Free energy of the spin-½ transverse-field Ising model on the deltoidal trihexagonal lattice with two types of bond at T = 3

The infinite deltoidal trihexagonal lattice has sites A to F in each cell (x,y). With a bare letter meaning cell 0, the bonds of type 1 are the translates of A–B, A–C, A–F(0,−1), B–D(−1,0), B–E, C–D, C–E(1,−1), D–F and E–F; those of type 2 are the translates of B–E(0,−1), C–E and E–F(−1,0). Each site has Pauli matrices X, Y, Z, and H is the sum of XᵢXⱼ over bonds of type 1, −(1/2) XᵢXⱼ over bonds of type 2 and −2 Zᵢ over sites. Bound f = −T ln tr e^(−H/T) per site.

Bounds are rounded outwards (lower ones down, upper ones up). Gaps and their scale Δ come from the printed numbers, and Δ is rounded up.

Cover the lattice with copies of a tile of N sites. The product of their Gibbs states gives Nf ≤ −T ln tr e^(−H_tile/T) + ⟨cut bonds⟩ (Gibbs–Bogoliubov). For a lower bound, put bonds related by H's symmetries in one class, and divide each coupling in the tile by the share of its class that the tiles keep. H is then the mean of that tiling's symmetric images, and as f is concave in H, Nf is at least the scaled tile's free energy.

The tile 1 = A, 2 = B, 3 = C, 4 = D, 5 = E, 6 = F has the trace e^(4.25) + e^(3.50) + e^(3.23) + e^(3.11) + e^(2.54) + … ≈ 287.74, and the cut bonds average zero, so f ≤ −2.8310. Scaling 1–2, 1–3, 3–4, 2–5, 4–6, 5–6 by 3/2 and 3–5 by 3 makes the trace e^(4.59) + e^(3.97) + e^(3.80) + e^(3.46) + e^(3.13) + … ≈ 407.2, so f ≥ −3.0047.

Now order the sites by y, then x, then letter. Give each a shield, a few earlier sites, and let h be its bonds to earlier sites plus its field. By strong subadditivity, f is at least the mean over sites of ⟨h⟩ − T[S(site and shield) − S(shield)]. Each term alone is at least −T ln λmax(R), where R is e^(−h/T) traced over the site.
A has the earlier neighbour F(0,−1), and R = 2.582. Its shield then grows by E(1,−1), D(−1,0), E(0,−1).
B has the earlier neighbours A, D(−1,0), E(0,−1), and R has eigenvalues 2.491 (×4), 2.736 (×2), 3.251 (×2). Its shield then grows by F(−1,0).
C has the earlier neighbours A, E(1,−1), and R has eigenvalues 2.461 (×2), 2.957 (×2). Its shield then grows by B, F(−1,0).
D has the earlier neighbour C, and R = 2.582. Its shield then grows by E(1,−1), B, F(1,−1).
E has the earlier neighbours C, B, F(−1,0), and R has eigenvalues 2.461 (×2), 2.582 (×4), 2.957 (×2). Its shield then grows by D.
F has the earlier neighbours E, D, and R has eigenvalues 2.461 (×2), 2.957 (×2). Its shield then grows by E(2,−1), E(1,−1).
So −(1/2) ln(2.582 × 3.251 × 2.957 × 2.582 × 2.957 × 2.957) gives f ≥ −3.17. The Markov entropy decomposition instead minimizes that mean over density matrices that agree wherever their images under H's symmetries overlap, with shields grown to k sites. Its gap to the best tiling's f ≤ −2.8310 is given relative to Δ = 0.826, the most that the best lower bound lets f lie below −T ln 2.
k | unknown averages | f ≥ | gap/Δ | time
1 | 95 | −2.9502 | 14% | 0.3 s
2 | 95 | −2.9427 | 14% | 0.2 s
3 | 271 | −2.9131 | 9.9% | 0.4 s
4 | 1313 | −2.9047 | 8.9% | 5 s

These are some uncertified averages in the density matrices that attain those bounds.
average | k = 1 | k = 2 | k = 4
⟨XX⟩ on A, B | −0.285 | −0.275 | −0.244
⟨XX⟩ on B, E | −0.275 | −0.255 | −0.252
⟨XX⟩ on B, E(0,−1) | 0.230 | 0.229 | 0.101
⟨Z⟩ on A | 0.524 | 0.529 | 0.540
⟨Z⟩ on B | 0.526 | 0.527 | 0.538
⟨Z⟩ on E | 0.519 | 0.522 | 0.533
⟨XX⟩ on A, E(1,−1) | 0.132 | 0.032 | 0.056
⟨XX⟩ on A, D(−1,0) | 0.756 | 0.748 | 0.096
⟨XX⟩ on C, B | −0.677 | −0.708 | 0.013

With translations as the only lattice symmetry, k = 2 gives −3.0061. For comparison, the high-temperature series −T ln 2 − (45/16)T⁻¹ + (1585/384)T⁻³ is no bound. It is set beside the bounds on f here.
T | k = 2 ≥ | tiles ≤ | series
12 | −8.567 | −8.526 | −8.550
6 | −4.640 | −4.566 | −4.609
3 | −2.943 | −2.831 | −2.864
3/2 | −2.377 | −2.250 | −1.692
3/4 | −2.267 | −2.137 | 5.514